Anticommuting sets for a compass model on an infinite decorated chain of three sites per cell

Each site has a spin ½ with Pauli matrices X, Y, Z, and a string is a product of these. H is the sum of h over all shifts of the site numbers by multiples of 3. Enclose the ground-state energy per cell, e₀, for
  (a) h = −2X₁X₃ − 2Z₂Z₃ − X₂X₅ − Z₂Z₆ − 2Y₃Y₆
  (b) h = X₁X₃ + Z₂Z₃ + Y₂Y₅ + X₂X₆ + Y₃Y₆
  (c) h = X₁X₃ + Z₂Z₃ + X₂X₅ + Y₂Y₆ + X₃X₆

Bounds are rounded outwards (lower ones down, upper ones up). Percentages come from the rounded numbers as printed.

(a) Giving each term its own lowest eigenvalue, e₀ ≥ −8. After averaging the state over shifts, a string and its shifts have the same mean. These terms anticommute:
  X₁X₃ with Z₂Z₃, Y₃Y₆
  Z₂Z₃ with X₂X₅, Y₃Y₆
  X₂X₅ with Z₂Z₆, Z₅Z₆, Z₅Z₉
  Z₂Z₆ with Y₃Y₆, X₄X₆, Y₆Y₉
  Y₃Y₆ with X₄X₆, Z₅Z₆
A sum Σ aP of mutually anticommuting strings squares to Σ a², so it is at least −√(Σ a²). Splitting the terms into such groups,
  −2X₁X₃ − 2Z₂Z₃ − 2Y₃Y₆ ≥ −√(4 + 4 + 4) = −2√3
  −X₂X₅ − Z₂Z₆ ≥ −√(1 + 1) = −√2
and e₀ ≥ −√2 − 2√3 ≥ −4.8784.

Putting a = ⟨P⟩ gives Σ⟨P⟩² ≤ 1 on any such set. These inequalities can be added with weights, even where the sets overlap. The weighted sets
  3 × {X₂X₅, Z₂Z₆}
  8 × {X₁X₃, Z₂Z₃, Y₃Y₆}
  1 × {Z₂Z₆, Y₃Y₆, X₄X₆}
add up to 9⟨X₁X₃⟩² + 8⟨Z₂Z₃⟩² + 3⟨X₂X₅⟩² + 4⟨Z₂Z₆⟩² + 9⟨Y₃Y₆⟩² ≤ 12. By Cauchy–Schwarz, with each squared coupling divided by its coefficient in that sum,
  ⟨h⟩² ≤ 12·(4/9 + 4/8 + 1/3 + 1/4 + 4/9) = 71/3,
so e₀ ≥ −4.8649.

For an upper bound, take these blocks side by side (unnormalized, with Z = 1 on ↑), repeated every six sites:
  2|↑↑↓⟩ + 3|↑↓↓⟩ + 5|↓↑↑⟩ + 3i|↓↑↓⟩ + 4|↓↓↑⟩ + 5i|↓↓↓⟩ on sites 1, 2 and 3, with ⟨X₂⟩ = 41/44, ⟨Z₂⟩ = −3/22, ⟨Y₃⟩ = 35/44, ⟨Z₃⟩ = −3/44, ⟨X₁X₃⟩ = 1/2, ⟨Z₂Z₃⟩ = 15/44
  (2 − i)|↑↑↑⟩ + (3 + i)|↑↑↓⟩ + (1 − i)|↑↓↑⟩ + (5 + 2i)|↑↓↓⟩ + 7|↓↑↑⟩ + (1 + 4i)|↓↑↓⟩ + 5|↓↓↑⟩ + (1 + 6i)|↓↓↓⟩ on sites 4, 5 and 6, with ⟨X₅⟩ = 80/87, ⟨Z₅⟩ = ⟨Z₆⟩ = −2/29, ⟨Y₆⟩ = 70/87, ⟨X₄X₆⟩ = 13/29, ⟨Z₅Z₆⟩ = 11/29
A term's mean is the product of its parts' means in the blocks. The terms of h and of its shift by 3 give e₀ ≤ [−2·(1/2) − 2·(15/44) − (41/44)·(80/87) − (−3/22)·(−2/29) − 2·(35/44)·(70/87) − 2·(13/29) − 2·(11/29) − (80/87)·(41/44) − (−2/29)·(−3/44) − 2·(70/87)·(35/44)]/2 = −7297/1914 ≤ −3.8124.

Hence −4.8649 ≤ e₀ ≤ −3.8124, a gap of 28% of the trial energy's depth below the spectrum's mean (at 0). A ring of 12 sites gives −4.270 (uncertified).

(b) Term by term, e₀ ≥ −5. These terms anticommute:
  X₁X₃ with Z₂Z₃, Y₃Y₆
  Z₂Z₃ with Y₂Y₅, X₂X₆, Y₃Y₆
  Y₂Y₅ with X₂X₆, Z₅Z₆, X₅X₉
  X₂X₆ with Y₃Y₆, Z₅Z₆, Y₆Y₉
  Y₃Y₆ with X₄X₆, Z₅Z₆
Grouping the terms,
  X₁X₃ + Z₂Z₃ + Y₃Y₆ ≥ −√(1 + 1 + 1) = −√3
  Y₂Y₅ + X₂X₆ ≥ −√(1 + 1) = −√2
and e₀ ≥ −√2 − √3 ≥ −3.1463.

The weighted sets
  1 × {Z₂Z₃, Y₂Y₅, X₂X₆}
  1 × {X₁X₃, Z₂Z₃, Y₃Y₆}
add up to ⟨X₁X₃⟩² + 2⟨Z₂Z₃⟩² + ⟨Y₂Y₅⟩² + ⟨X₂X₆⟩² + ⟨Y₃Y₆⟩² ≤ 2. By Cauchy–Schwarz,
  ⟨h⟩² ≤ 2·(1 + 1/2 + 1 + 1 + 1) = 9,
so e₀ ≥ −3.

For an upper bound, take these blocks side by side, repeated every six sites:
  3|↑↑⟩ + (−2 + 2i)|↑↓⟩ + 3|↓↑⟩ + (−2 + 2i)|↓↓⟩ on sites 1 and 3, with ⟨X₃⟩ = ⟨X₁X₃⟩ = −12/17, ⟨Y₃⟩ = 12/17, ⟨Z₃⟩ = 1/17
  4|↑↑↑⟩ + (−5 − 5i)|↑↑↓⟩ + (2 − 5i)|↑↓↑⟩ + (−5 + 2i)|↑↓↓⟩ + (2 + 5i)|↓↑↑⟩ + (3 − 5i)|↓↑↓⟩ + 7|↓↓↑⟩ + (−3 − 3i)|↓↓↓⟩ on sites 2, 5 and 6, with ⟨Y₂⟩ = 116/127, ⟨Z₂⟩ = −3/127, ⟨X₅⟩ = 43/127, ⟨Y₅⟩ = −114/127, ⟨X₆⟩ = −80/127, ⟨Y₆⟩ = −87/127, ⟨X₂X₆⟩ = −49/127, ⟨Y₂Y₅⟩ = −104/127, ⟨Z₅Z₆⟩ = −35/127
  |↑⟩ + |↓⟩ on site 4, with ⟨X₄⟩ = 1
The terms of h and of its shift by 3 give e₀ ≤ [−12/17 + (−3/127)·(1/17) − 104/127 − 49/127 + (12/17)·(−87/127) − 80/127 − 35/127 + (−114/127)·(116/127) + (43/127)·(−12/17) + (−87/127)·(12/17)]/2 ≤ −2.4217.

Hence −3 ≤ e₀ ≤ −2.4217, a gap of 24% of the trial energy's depth below the spectrum's mean (at 0). A ring of 12 sites gives −2.653.

(c) Term by term, e₀ ≥ −5. These terms anticommute:
  X₁X₃ with Z₂Z₃
  Z₂Z₃ with X₂X₅, Y₂Y₆, X₃X₆
  X₂X₅ with Y₂Y₆, Z₅Z₆, Y₅Y₉
  Y₂Y₆ with X₃X₆, X₄X₆, Z₅Z₆, X₆X₉
  X₃X₆ with Z₅Z₆
Grouping the terms,
  Z₂Z₃ + X₂X₅ + Y₂Y₆ ≥ −√(1 + 1 + 1) = −√3
  X₁X₃ + X₃X₆ ≥ −2 (term by term)
and e₀ ≥ −2 − √3 ≥ −3.7321.

The weighted sets
  1 × {Z₂Z₃, X₂X₅, Y₂Y₆}
  1 × {Z₂Z₃, Y₂Y₆, X₃X₆}
  1 × {Y₂Y₆, X₄X₆, Z₅Z₆}
add up to ⟨X₁X₃⟩² + 3⟨Z₂Z₃⟩² + ⟨X₂X₅⟩² + 3⟨Y₂Y₆⟩² + ⟨X₃X₆⟩² ≤ 3. By Cauchy–Schwarz,
  ⟨h⟩² ≤ 3·(1 + 1/3 + 1 + 1/3 + 1) = 11,
so e₀ ≥ −√11 ≥ −3.3167.

For an upper bound, take these blocks side by side, repeated every six sites:
  |↑↑⟩ − |↑↓⟩ + |↓↑⟩ − |↓↓⟩ on sites 1 and 3, with ⟨X₃⟩ = ⟨X₁X₃⟩ = −1, ⟨Y₃⟩ = ⟨Z₃⟩ = 0
  4|↑↑↑⟩ + 6|↑↑↓⟩ + 5|↑↓↑⟩ + 5|↑↓↓⟩ − 5|↓↑↑⟩ − 5|↓↑↓⟩ − 6|↓↓↑⟩ − 4|↓↓↓⟩ on sites 2, 5 and 6, with ⟨X₂⟩ = −50/51, ⟨Z₂⟩ = ⟨Y₅⟩ = 0, ⟨X₅⟩ = 50/51, ⟨X₆⟩ = 49/51, ⟨X₂X₅⟩ = −49/51, ⟨Y₂Y₆⟩ = ⟨Z₅Z₆⟩ = −10/51
  |↑⟩ − |↓⟩ on site 4, with ⟨X₄⟩ = −1
The terms of h and of its shift by 3 give e₀ ≤ [−1 − 49/51 − 10/51 + (−1)·(49/51) + (−1)·(49/51) − 10/51 + (50/51)·(−50/51) + (49/51)·(−1)]/2 ≤ −3.0982.

Hence −3.3167 ≤ e₀ ≤ −3.0982, a gap of 7.1% of the trial energy's depth below the spectrum's mean (at 0). A ring of 12 sites gives −3.198.